Borromean windows of ABCD and its parts, in Yukawa wells

Particles move in the three-dimensional continuum at zero total momentum, with H = Σkᵢpᵢ² + gΣxᵢⱼ v(rᵢⱼ), p = −i∇ and v(r) = −exp(−r)/r. Here k = ħ²/2m is 1 for A, 1/3 for B, 1/3 for C and 1 for D, and x is 1 for AB, 0.7 for AC, 1.1 for AD, 0.25 for BC, 0.8 for BD and 0.8 for CD. For ABC, ABD, ACD, BCD and ABCD, numbered as written, bound the critical g above which H has negative spectrum. Which can be bound while none of their parts is?

Bounds are rounded outwards (lower ones down, upper ones up), which can only narrow a proved window. The table's ratios come from the printed bounds, and are also rounded outwards.

Counting nodes at zero energy shows that p² + gv first binds at g₀ ∈ [1.6798, 1.6799]. So a pair binds at g₀(kᵢ + kⱼ)/x, which is in [2.239, 2.240] for AB, [3.199, 3.200] for AC, [3.054, 3.055] for AD, [4.479, 4.480] for BC, [2.799, 2.800] for BD and [2.799, 2.800] for CD.
If the kinetic energy T is at least Σaᵢⱼpᵢⱼ², with each pᵢⱼ conjugate to rᵢⱼ, then H ≥ 0 for g ≤ g₀ min(a/x). The naive shares (kᵢ + kⱼ)/(number of bodies − 1) drop each pair's overall motion, and Hall and Post's (kᵢ + kⱼ)(mᵢ + mⱼ)/Σm do not. Better still, take a simplex with squared edges Dᵢⱼ, put (Dⱼₗ − Dᵢₗ)/2Dᵢⱼ of each spectator's pₗ into pᵢⱼ, match T whenever pᵢ = −pⱼ and the rest vanish, and tune D until a is nearly proportional to x. Shares and their equations are exact rationals, used unrounded, and decimals of a/x are rounded down. In the other direction, a trial state has negative energy above g = ⟨T⟩/⟨−Σxv⟩.

ABC. For AB, AC and BC, the naive a/x = (2/3, 20/21, 4/3) gives 1.119, and Hall and Post's (16/21, 1.088, 16/7) gives 1.279. Edges D₁₂ = 38, D₁₃ = 50 and D₂₃ = 41 give p₁₂ = (p₁ − p₂)/2 − (9/76)p₃, p₁₃ = (p₁ − p₃)/2 + (3/100)p₂ and p₂₃ = (p₂ − p₃)/2 + (6/41)p₁. Matching needs
a₁₂ + 0.2209 a₁₃ + 0.1251 a₂₃ ≈ 1.333
0.3824 a₁₂ + a₁₃ + 0.4178 a₂₃ ≈ 1.333
0.1456 a₁₂ + 0.2809 a₁₃ + a₂₃ ≈ 0.6667
so T ≈ 1.125 p₁₂² + 0.7853 p₁₃² + 0.2823 p₂₃². Now a/x ≥ (1.124, 1.121, 1.129), and nothing binds up to 1.883. A Gaussian with ⟨r²⟩ ≈ (3.73, 4.76, 3.93) has ⟨T⟩ ≤ 1.213 and ⟨Σxv⟩ ≤ −0.3973, so its energy is negative from g = 3.054.

ABD. For AB, AD and BD, the naive a/x = (2/3, 10/11, 5/6) gives 1.119, and Hall and Post's (16/15, 8/11, 4/3) gives 1.221. Edges D₁₂ = 31, D₁₃ = 46 and D₂₃ = 37 give p₁₂ = (p₁ − p₂)/2 − (9/62)p₃, p₁₃ = (p₁ − p₃)/2 + (3/46)p₂ and p₂₃ = (p₂ − p₃)/2 + (15/74)p₁. Matching needs
a₁₂ + 0.1890 a₁₃ + 0.0884 a₂₃ ≈ 1.333
0.4162 a₁₂ + a₁₃ + 0.4938 a₂₃ ≈ 2
0.1259 a₁₂ + 0.3195 a₁₃ + a₂₃ ≈ 1.333
so T ≈ 1.041 p₁₂² + 1.155 p₁₃² + 0.8332 p₂₃². Now a/x ≥ (1.041, 1.050, 1.041), and nothing binds up to 1.748. A Gaussian with ⟨r²⟩ ≈ (3.46, 4.98, 4.01) has ⟨T⟩ ≤ 1.666 and ⟨Σxv⟩ ≤ −0.5872, so its energy is negative from g = 2.838.

ACD. For AC, AD and CD, the naive a/x = (20/21, 10/11, 5/6) gives 1.399, and Hall and Post's (32/21, 8/11, 4/3) gives only 1.221. Edges D₁₂ = 38, D₁₃ = 46 and D₂₃ = 35 give p₁₂ = (p₁ − p₂)/2 − (11/76)p₃, p₁₃ = (p₁ − p₃)/2 − (3/92)p₂ and p₂₃ = (p₂ − p₃)/2 + (4/35)p₁. Matching needs
a₁₂ + 0.2837 a₁₃ + 0.1488 a₂₃ ≈ 1.333
0.4157 a₁₂ + a₁₃ + 0.3773 a₂₃ ≈ 2
0.1262 a₁₂ + 0.2185 a₁₃ + a₂₃ ≈ 1.333
so T ≈ 0.8237 p₁₂² + 1.301 p₁₃² + 0.9452 p₂₃². Now a/x ≥ (1.176, 1.182, 1.181), and nothing binds up to 1.975. A Gaussian with ⟨r²⟩ ≈ (3.87, 4.65, 3.61) has ⟨T⟩ ≤ 1.697 and ⟨Σxv⟩ ≤ −0.5297, so its energy is negative from g = 3.204.

BCD. For BC, BD and CD, the naive a/x = (4/3, 5/6, 5/6) gives 1.399, and Hall and Post's (16/7, 20/21, 20/21) gives 1.599. Edges D₁₂ = 7, D₁₃ = 8 and D₂₃ = 8 give p₁₂ = (p₁ − p₂)/2, p₁₃ = (p₁ − p₃)/2 + (1/16)p₂ and p₂₃ = (p₂ − p₃)/2 + (1/16)p₁. Matching needs
a₁₂ + (49/256) a₁₃ + (49/256) a₂₃ = 2/3
(1/4) a₁₂ + a₁₃ + (81/256) a₂₃ = 4/3
(1/4) a₁₂ + (81/256) a₁₃ + a₂₃ = 4/3
so T = (188/625) p₁₂² + (1792/1875) p₁₃² + (1792/1875) p₂₃². Now a/x ≥ (1.203, 1.194, 1.194), and nothing binds up to 2.005. A Gaussian with ⟨r²⟩ ≈ (3.64, 4.12, 4.12) has ⟨T⟩ ≤ 1.229 and ⟨Σxv⟩ ≤ −0.3790, so its energy is negative from g = 3.243.

ABCD. For AB, AC, AD, BC, BD and CD, the naive a/x = (4/9, 0.6349, 20/33, 8/9, 5/9, 5/9) gives 0.746, and Hall and Post's (2/3, 20/21, 5/11, 2, 5/6, 5/6) gives 0.763. Edges D₁₂ = 76, D₁₃ = 87, D₁₄ = 103, D₂₃ = 68, D₂₄ = 83 and D₃₄ = 88 give p₁₂ = (p₁ − p₂)/2 − (1/8)p₃ − (5/38)p₄, p₁₃ = (p₁ − p₃)/2 − (4/87)p₂ − (5/58)p₄, p₁₄ = (p₁ − p₄)/2 + (7/206)p₂ + (1/206)p₃, p₂₃ = (p₂ − p₃)/2 + (11/136)p₁ + (5/136)p₄, p₂₄ = (p₂ − p₄)/2 + (27/166)p₁ + (10/83)p₃ and p₃₄ = (p₃ − p₄)/2 + (1/11)p₁ + (15/176)p₂. Matching needs
a₁₂ + 0.2981 a₁₃ + 0.2172 a₁₄ + 0.1757 a₂₃ + 0.1138 a₂₄ + (3.2×10⁻⁵) a₃₄ ≈ 1.333
(25/64) a₁₂ + a₁₃ + 0.2452 a₁₄ + 0.3374 a₂₃ + 0.0018 a₂₄ + 0.1674 a₃₄ ≈ 1.333
0.3989 a₁₂ + 0.3436 a₁₃ + a₁₄ + 0.0019 a₂₃ + 0.4391 a₂₄ + 0.3492 a₃₄ ≈ 2
(9/64) a₁₂ + 0.2061 a₁₃ + 0.00085 a₁₄ + a₂₃ + 0.1440 a₂₄ + 0.1720 a₃₄ ≈ 0.6667
0.1357 a₁₂ + 0.0016 a₁₃ + 0.2851 a₁₄ + 0.2146 a₂₃ + a₂₄ + 0.3425 a₃₄ ≈ 1.333
(4.3×10⁻⁵) a₁₂ + 0.1712 a₁₃ + 0.2549 a₁₄ + 0.2881 a₂₃ + 0.3850 a₂₄ + a₃₄ ≈ 1.333
so T ≈ 0.8410 p₁₂² + 0.5917 p₁₃² + 0.9282 p₁₄² + 0.2122 p₂₃² + 0.6774 p₂₄² + 0.6735 p₃₄². Now a/x ≥ (0.8409, 0.8453, 0.8438, 0.8488, 0.8467, 0.8418), and nothing binds up to 1.412. A Gaussian with ⟨r²⟩ ≈ (3.64, 4.14, 4.85, 3.27, 3.94, 4.16) has ⟨T⟩ ≤ 2.170 and ⟨Σxv⟩ ≤ −0.9473, so its energy is negative from g = 2.291.

Sums of correlated Gaussians (their number and time in brackets) give upper bounds. A cluster also has negative spectrum once any part of it does, which gives the better upper bound 2.240 for ABC (from AB). The last column is the critical g relative to the g at which one of the cluster's pairs first binds, so it is at most 1.
cluster | critical g ≥ | ≤, small basis | ≤, large basis | ratio
ABC | 1.883 | 2.310 (8, 0.09 s) | 2.241 (32, 0.6 s) | [0.840, 1.000]
ABD | 1.748 | 2.186 (8, 0.09 s) | 2.120 (32, 0.5 s) | [0.780, 0.947]
ACD | 1.975 | 2.490 (8, 0.09 s) | 2.414 (32, 0.5 s) | [0.705, 0.863]
BCD | 2.005 | 2.498 (8, 0.1 s) | 2.429 (32, 0.6 s) | [0.716, 0.868]
ABCD | 1.412 | 1.912 (10, 0.2 s) | 1.852 (48, 1.8 s) | [0.630, 0.828]
For ABC no window below the pair's 2.239 is proved. ABD is bound with no bound part for 2.120 < g ≤ 2.239. ACD is bound with no bound part for 2.414 < g ≤ 2.799. BCD is bound with no bound part for 2.429 < g ≤ 2.799. ABCD has negative spectrum before any pair does, but ABD is only excluded up to 1.748, so which of them binds first is undecided.